Order of two Bloch levels at Γ in an orthorhombic lattice with space group Pmm2

A particle in the infinite continuum has H = −∇² + V, with

V = 0.1 C₁ + 0.2 C₂ − 0.2 C₃ + 0.1 C₄
C₁ = cos z
C₂ = sin z
C₃ = cos x cos z
C₄ = cos x cos y

The coordinates are the phases bᵢ·r of the cell's reciprocal basis, so ∇² = ∂x² + 1.5∂y² + 0.5∂z², with energies in units of ħ²b₁²/2m. Reciprocal vectors G = (h, j, l) have integer entries, and |G|² = h² + 1.5j² + 0.5l².

At Bloch vector k = (0, 0, 0), sector A is even under (x, y, z) → (x, −y, z), and odd under (−x, y, z). Sector B is even under (−x, −y, z) and (x, −y, z). Bound their lowest levels, E_A and E_B, and Δ = E_B − E_A.

Bounds are rounded outwards (lower ones down, upper ones up). Percentages and bounds on Δ come from the printed numbers.

Term by term V ≥ −(0.1×1 + 0.2×1 + 0.2×1 + 0.1×1) = −0.6, and subdividing the cell proves V ≥ v = −0.461.

Sector A has symmetrized waves of kinetic energy 1, 1.5, 1.5, …, of which nine are needed.

function | kinetic energy t | mean square
f₁ = sin x | 1 | 1/2
f₂ = sin x sin z | 1.5 | 1/4
f₃ = sin x cos z | 1.5 | 1/4
f₄ = sin x sin 2z | 3 | 1/4
f₅ = sin x cos 2z | 3 | 1/4
f₆ = sin 2x cos z | 4.5 | 1/4
f₇ = sin 2x cos y | 5.5 | 1/4
f₈ = sin 2x cos y sin z | 6 | 1/8
f₉ = sin 2x sin 2z | 6 | 1/4

C₁f₁ = f₃
C₂f₁ = f₂
C₃f₁ = (1/2) f₆
C₄f₁ = (1/2) f₇
Vf₁ = 0.2 f₂ + 0.1 f₃ − 0.1 f₆ + 0.05 f₇
C₁f₂ = (1/2) f₄
C₂f₂ = (1/2) f₁ − (1/2) f₅
C₃f₂ = (1/4) f₉
C₄f₂ = (1/2) f₈
Vf₂ = 0.1 f₁ + 0.05 f₄ − 0.1 f₅ + 0.05 f₈ − 0.05 f₉

So f₁ has energy θ = 1, and squared couplings (after normalization) w₂ = 0.2²/2 = 0.02, w₃ = 0.1²/2 = 0.005, w₆ = 0.1²/2 = 0.005 and w₇ = 0.05²/2 = 0.00125. Orthogonal to f₁ and f₂, H ≥ t + v ≥ 1.5 − 0.461 = 1.039. So E = 0.92 is a lower bound if the Schur complement of H − E on f₁ and f₂ is nonnegative. Each other function lowers that by at most the product of its couplings over t + v − E, which leaves 1/2 × [[a, b], [b, c]], with
a = 0.08 − 0.005/0.119 − 0.005/3.119 − 0.00125/4.119 ≥ 0.036
c = 0.29 − 0.00625/1.619 − 0.001875/4.619 ≥ 0.2857
b = 0.1
As a > 0 and ac ≥ b², E_A ≥ 0.92. From above, f₁ + u f₂ has energy (1 + 0.2 u + 0.75 u²)/(1 + 0.5 u²), and u = −0.37 gives E_A ≤ 0.963.

Sector B starts at t = 0, 0.5, 0.5, …, of which nine are needed.

function | t | mean square
g₁ = 1 | 0 | 1
g₂ = cos z | 0.5 | 1/2
g₃ = sin z | 0.5 | 1/2
g₄ = cos x cos z | 1.5 | 1/4
g₅ = cos 2z | 2 | 1/2
g₆ = sin 2z | 2 | 1/2
g₇ = cos x cos y | 2.5 | 1/4
g₈ = cos x cos y sin z | 3 | 1/8
g₉ = cos x sin 2z | 3 | 1/4

C₁g₁ = g₂
C₂g₁ = g₃
C₃g₁ = g₄
C₄g₁ = g₇
Vg₁ = 0.1 g₂ + 0.2 g₃ − 0.2 g₄ + 0.1 g₇
C₁g₃ = (1/2) g₆
C₂g₃ = (1/2) g₁ − (1/2) g₅
C₃g₃ = (1/2) g₉
C₄g₃ = g₈
Vg₃ = 0.1 g₁ − 0.1 g₅ + 0.05 g₆ + 0.1 g₈ − 0.1 g₉

Here θ = 0, and w₂ = 0.1²/2 = 0.005, w₃ = 0.2²/2 = 0.02, w₄ = 0.2²/4 = 0.01 and w₇ = 0.1²/4 = 0.0025. Keeping g₁ and g₃, with E = −0.086 below 0.5 − 0.461:
a = 0.086 − 0.005/0.125 − 0.01/1.125 − 0.0025/2.125 ≥ 0.0359
c = 0.293 − 0.00625/1.625 − 0.00375/2.625 ≥ 0.2877
b = 0.1
As a > 0 and ac ≥ b², E_B ≥ −0.086. From above, g₁ + u g₃ has energy (0.2 u + 0.25 u²)/(1 + 0.5 u²), and u = −0.37 gives E_B ≤ −0.037.

So far −1.049 ≤ Δ ≤ −0.957, which already puts B lower. Now let P project on a sector's n functions of least kinetic energy, listed above or not. Ritz's upper bound ignores the rest. Schur's lower bound keeps the couplings to them, but lowers V to −0.461 among them. Aronszajn's lowers W = V + 0.461 ≥ 0 to WP(PWP)⁻¹PW, and also bounds the second level, which Temple's inequality needs.

sector | n | Ritz (upper) | Schur | Aronszajn | Temple | (upper − best lower)/splitting | time
A | 1 | 1.00 | 0.85 | 0.88 | 0.19 | 12% | 5 ms
A | 3 | 0.9542 | 0.9517 | 0.9517 | 0.9408 | 0.25% | 4 ms
A | 8 | 0.9538 | 0.9518 | 0.9518 | 0.9423 | 0.20% | 5 ms
A | 20 | 0.95207225 | 0.95207134 | 0.95207134 | 0.95205885 | 9.0×10⁻⁵% | 6 ms
B | 1 | 0.00 | −0.15 | −0.13 | −0.97 | 13% | 5 ms
B | 3 | −0.045 | −0.057 | −0.057 | −0.074 | 1.2% | 5 ms
B | 7 | −0.0520 | −0.0541 | −0.0540 | −0.0599 | 0.20% | 5 ms
B | 16 | −0.053668 | −0.053683 | −0.053683 | −0.053787 | 0.0015% | 6 ms

Hence −1.00575525 ≤ Δ ≤ −1.00573934, and B is lower. Among all the levels at this k (uncertified), E_A is band 4 and E_B is band 1.

First-order perturbation theory gives Δ = −1. Second order gives 1 − 0.025/0.5 − 0.005/3.5 − 0.00125/4.5 ≈ 0.94829 for A, which is provably too low, by about 0.38% of |Δ|. For B it gives 0 − 0.025/0.5 − 0.01/1.5 − 0.0025/2.5 ≈ −0.05767, which is provably too low, by about 0.40% of |Δ|.

Against E_B ≈ −0.053681 (from a more precise calculation), at n = 7 the Ritz value, −0.052027, is 0.001654 too high and the Schur bound, −0.054010, is 0.000329 too low. The omitted part of the state has mean kinetic energy 2.4 and mean potential −0.08 (uncertified), where the bound assumes −0.461. Giving every omitted function the least of their kinetic energies, 2, makes the Schur bound −0.054591, which multiplies its error by 2.8. Using the floor −0.6 instead makes the Schur bound −0.054160, which multiplies its error by 1.5.